Three-index conditions on a few orbitals: NS₂ with N–S1 at 2.6 Å, (7e, 7o)

The model geometry is C2v, with these bond lengths in Å: each N–S 1.55. Angle: S1–N–S2 152°. From there N–S1 is set to 2.6 Å, the pieces moving rigidly. H is the Coulomb Hamiltonian of 7 electrons in the 7 natural orbitals of a ²A″ CASSCF/cc-pVDZ solution, with 16 inner orbitals (12 a′, 4 a″) kept full. This finite model is defined by its integrals in double precision, and its lower bounds say nothing about the continuum.

Orbitals (Cs labels; main atomic weights; outer means beyond the valence shells):
1 (a′): mainly s; N 2s 82%, S2 3p 11%
2 (a′): σ(N–S2); N 2p 61%, S2 3p 33%
3 (a′): in-plane π(N–S2); S2 3p 51%, N 2p 47%
4 (a″): π*(N–S2); N 2p 82%, S2 3p 17%
5 (a′): in-plane π*(N–S2); N 2p 52%, S2 3p 47%
6 (a′): σ*(N–S2); S2 3p 42%, N 2p 30%
7 (a′): partly outer

The determinant Φ with occupations |2221000⟩ and unpaired spins up lies at −849.3187 hartree. E is H's lowest doublet eigenvalue, in millihartree (mEh) from there, and −E will be called the correlation energy. On which orbitals must T1 and T2′ be imposed to mend the DQG lower bound?

Energy bounds are rounded outwards (lower ones down, upper ones up). The gaps and percentages that follow come from the printed numbers.

⟨H⟩ is linear in the one- and two-electron density matrices (the moments), so its minimum under conditions that every state obeys is a lower bound, here certified in interval arithmetic. The minimizing moments are called the optimum. With annihilators a, occupations n = a†a and their total N, ⟨B†B⟩ ≥ 0 for any linear combination B of monomials aa (D), a†a† (Q) or a†a (G). For aaa (T1) or a†aa (T2), the three-electron terms cancel in ⟨B†B + BB†⟩ ≥ 0. T2′ is ⟨B†B + CC†⟩ ≥ 0, where C is of type a†aa and B adds single annihilators to it. With S_z = S = 1/2, the sum rules are ⟨X(N↑ − 4)⟩ = ⟨X(N↓ − 3)⟩ = ⟨XS₊⟩ = 0 for X = 1 or a†a.

Full CI (364 ²A″ functions) gives a state Ψ with the leading weights |2221000⟩ 0.915, |2201200⟩ 0.039, |2111110⟩ 0.014, |2211100⟩ 0.011, |2021020⟩ 0.0047, |1211101⟩ 0.0033 and occupations 1.982, 1.968, 1.889, 1.000, 0.115, 0.032, 0.013. Ψ proves E ≤ −103.001 and is numerically exact, so a lower bound's gap to that is its own slack. DQG gives E ≥ −113.09 in 0.9 s, a gap of 10.089 mEh, or 9.8% of the correlation energy.

Restricted to k orbitals, T1 and T2′ are matrices with one row for each operator, or C(2k,3) + 2k C(2k,2) + 2k rows. The DQG optimum, with (uncertified) occupations 1.976, 1.963, 1.877, 1.000, 0.130, 0.035, 0.019, violates them by over 10⁻⁵ on 8 of the 21 pairs, 32 of the 35 triples and 35 of the 35 quadruples of orbitals. An eigenvalue is the least value of a condition's mean square over B with coefficients of norm 1. Each line below adds the conditions on one of the most violated sets to DQG, or on all sets of a size at once, as separate matrices.
orbitals | rows | lowest eigenvalue | E ≥ | DQG gap closed
{2,4} | 32 | −0.0022 | −113.06 | 0.3%
{4,6} | 32 | −0.0016 | −113.07 | 0.2%
{1,3,5} | 116 | −0.0034 | −112.94 | 1.5%
{1,4,7} | 116 | −0.0032 | −112.84 | 2.5%
{1,6,7} | 116 | −0.0030 | −112.81 | 2.8%
{2,3,5,6} | 288 | −0.0071 | −112.09 | 9.9%
{1,4,6,7} | 288 | −0.0061 | −111.97 | 11%
{1,3,5,7} | 288 | −0.0058 | −112.07 | 10%
{1,2,6,7} | 288 | −0.0057 | −110.25 | 28%
all pairs | 672 | – | −113.04 | 0.5%
all triples | 4060 | – | −111.78 | 13%

Now grow the best of those quadruples, 1 [mainly s], 2 [σ(N–S2)], 6 [σ*(N–S2)] and 7 [partly outer], by adding each time the orbital that exposes the lowest eigenvalue. The DQG optimum violates T1 on the set. For B = a₆↑a₂↑a₁↑ (braces are anticommutators), {B†, B} = n₁↑n₂↑n₆↑ + (1−n₁↑)(1−n₂↑)(1−n₆↑) = 1 − n₁↑ − n₂↑ − n₆↑ + n₁↑n₂↑ + n₁↑n₆↑ + n₂↑n₆↑ has the mean 0.0018 in Ψ, but −0.0014 in that optimum.
The DQG optimum violates T2′ on the set. Take B₁ = a†₆↑a₂↓a₁↑ and B₂ = a†₁↓a₆↓a₂↓.
rounded mean of | Ψ | DQG
{B₁†, B₁} = n₁↑n₂↓(1−n₆↑) + (1−n₁↑)(1−n₂↓)n₆↑ = n₆↑ + n₁↑n₂↓ − n₁↑n₆↑ − n₂↓n₆↑ | 0.9696 | 0.9707
{B₂†, B₂} = (1−n₁↓)n₂↓n₆↓ + n₁↓(1−n₂↓)(1−n₆↓) | 0.0031 | 0.0004
{B₁†, B₂} = −[n₂↓ + (1−n₂↓)]a†₁↑a†₁↓a₆↓a₆↑ = −a†₁↑a†₁↓a₆↓a₆↑ | 0.0197 | 0.0435
In the last column the cross term's size exceeds the Cauchy–Schwarz limit √(0.9707×0.0004) = 0.0197. For B = B₁ − 15B₂, ⟨B†B + BB†⟩ = 0.9707 + 225×0.0004 − 30×0.0435 = −0.2443, against 1.0761 in Ψ. With 288 rows on {1,2,6,7} (1 s), E ≥ −110.25: 28% of the DQG gap is closed.

Adding orbital 3, 4 or 5 would expose an eigenvalue of −0.0034, −0.0040 or −0.0040, so 5 [in-plane π*(N–S2)] is next. The previous optimum violates T1 on the enlarged set. Take B₁ = a₇↑a₅↓a₅↑, B₂ = a₇↑a₂↓a₂↑ and B₃ = a₇↑a₁↓a₁↑.
rounded mean of | Ψ | optimum
{B₁†, B₁} = n₅↑n₅↓n₇↑ + (1−n₅↑)(1−n₅↓)(1−n₇↑) = 1 − n₅↑ − n₅↓ − n₇↑ + n₅↑n₅↓ + n₅↑n₇↑ + n₅↓n₇↑ | 0.9238 | 0.9194
{B₂†, B₂} = n₂↑n₂↓n₇↑ + (1−n₂↑)(1−n₂↓)(1−n₇↑) | 0.0101 | 0.0109
{B₃†, B₃} = n₁↑n₁↓n₇↑ + (1−n₁↑)(1−n₁↓)(1−n₇↑) | 0.0030 | 0.0031
{B₁†, B₂} = [n₇↑ + (1−n₇↑)]a†₅↑a†₅↓a₂↓a₂↑ = a†₅↑a†₅↓a₂↓a₂↑ | −0.0146 | 0.0027
{B₁†, B₃} = [n₇↑ + (1−n₇↑)]a†₅↑a†₅↓a₁↓a₁↑ = a†₅↑a†₅↓a₁↓a₁↑ | −0.0426 | −0.0552
{B₂†, B₃} = [n₇↑ + (1−n₇↑)]a†₂↑a†₂↓a₁↓a₁↑ = a†₂↑a†₂↓a₁↓a₁↑ | 0.0028 | 0.0032
For B = B₁ − 4B₂ + 13B₃, the last column gives ⟨B†B + BB†⟩ = 0.9194 + 16×0.0109 + 169×0.0031 − 8×0.0027 − 26×0.0552 − 104×0.0032 = −0.1719, against 0.3104 in Ψ.
The previous optimum violates T2′ on the enlarged set. For B = a†₅↓a₆↑a₂↑, {B†, B} = n₂↑(1−n₅↓)n₆↑ + (1−n₂↑)n₅↓(1−n₆↑) = n₅↓ − n₂↑n₅↓ + n₂↑n₆↑ − n₅↓n₆↑ has the mean 0.0022 in Ψ, but −0.0006 in that optimum. With 580 rows on {1,2,5,6,7} (1.9 s), E ≥ −109.05: 40% of the DQG gap is closed.

Adding orbital 3 or 4 would expose an eigenvalue of −0.0082 or −0.0037, so 3 [in-plane π(N–S2)] is next. The previous optimum violates T1 on the enlarged set. Take B₁ = a₃↓a₁↓a₁↑ and B₂ = a₅↓a₅↑a₃↓.
rounded mean of | Ψ | optimum
{B₁†, B₁} = n₁↑n₁↓n₃↓ + (1−n₁↑)(1−n₁↓)(1−n₃↓) = 1 − n₁↑ − n₁↓ − n₃↓ + n₁↑n₁↓ + n₁↑n₃↓ + n₁↓n₃↓ | 0.9301 | 0.9302
{B₂†, B₂} = n₃↓n₅↑n₅↓ + (1−n₃↓)(1−n₅↑)(1−n₅↓) | 0.0027 | 0.0013
{B₁†, B₂} = [n₃↓ + (1−n₃↓)]a†₁↑a†₁↓a₅↓a₅↑ = a†₁↑a†₁↓a₅↓a₅↑ | −0.0426 | −0.0512
In the last column the cross term's size exceeds the Cauchy–Schwarz limit √(0.9302×0.0013) = 0.0348. For B = B₁ + 13B₂, ⟨B†B + BB†⟩ = 0.9302 + 169×0.0013 − 26×0.0512 = −0.1813, against 0.2788 in Ψ.
The previous optimum violates T2′ on the enlarged set. Take B₁ = a†₆↑a₅↓a₅↑, B₂ = a†₂↑a₃↓a₃↑ and B₃ = a†₂↑a₅↓a₃↑, with {B₁†, B₂} = 0.
rounded mean of | Ψ | optimum
{B₁†, B₁} = n₅↑n₅↓(1−n₆↑) + (1−n₅↑)(1−n₅↓)n₆↑ = n₆↑ + n₅↑n₅↓ − n₅↑n₆↑ − n₅↓n₆↑ | 0.0504 | 0.0548
{B₂†, B₂} = (1−n₂↑)n₃↑n₃↓ + n₂↑(1−n₃↑)(1−n₃↓) | 0.0479 | 0.0532
{B₃†, B₃} = (1−n₂↑)n₃↑n₅↓ + n₂↑(1−n₃↑)(1−n₅↓) | 0.0129 | 0.0108
{B₁†, B₃} = [n₅↓ + (1−n₅↓)]a†₂↑a†₅↑a₆↑a₃↑ = a†₂↑a†₅↑a₆↑a₃↑ | −0.0196 | −0.0220
{B₂†, B₃} = [(1−n₂↑)n₃↑ − n₂↑(1−n₃↑)]a†₃↓a₅↓ = −(n₂↑ − n₃↑)a†₃↓a₅↓ | 0.0086 | 0.0121
For B = 2B₁ − B₂ + 5B₃, the last column gives ⟨B†B + BB†⟩ = 4×0.0548 + 0.0532 + 25×0.0108 − 20×0.0220 − 10×0.0121 = −0.0186, against 0.0940 in Ψ. With 1,024 rows on {1,2,3,5,6,7} (6.3 s), E ≥ −104.238: 88% of the DQG gap is closed.

Orbital 4 [π*(N–S2)] comes last. With 1,652 rows on {1,2,3,4,5,6,7} (9.0 s), E ≥ −103.400: 96% of the DQG gap is closed, and 0.399 mEh (0.39% of the correlation energy) is left.

So 6 of the 7 orbitals, with 62% of the rows, bring 91% of what all 7 gain.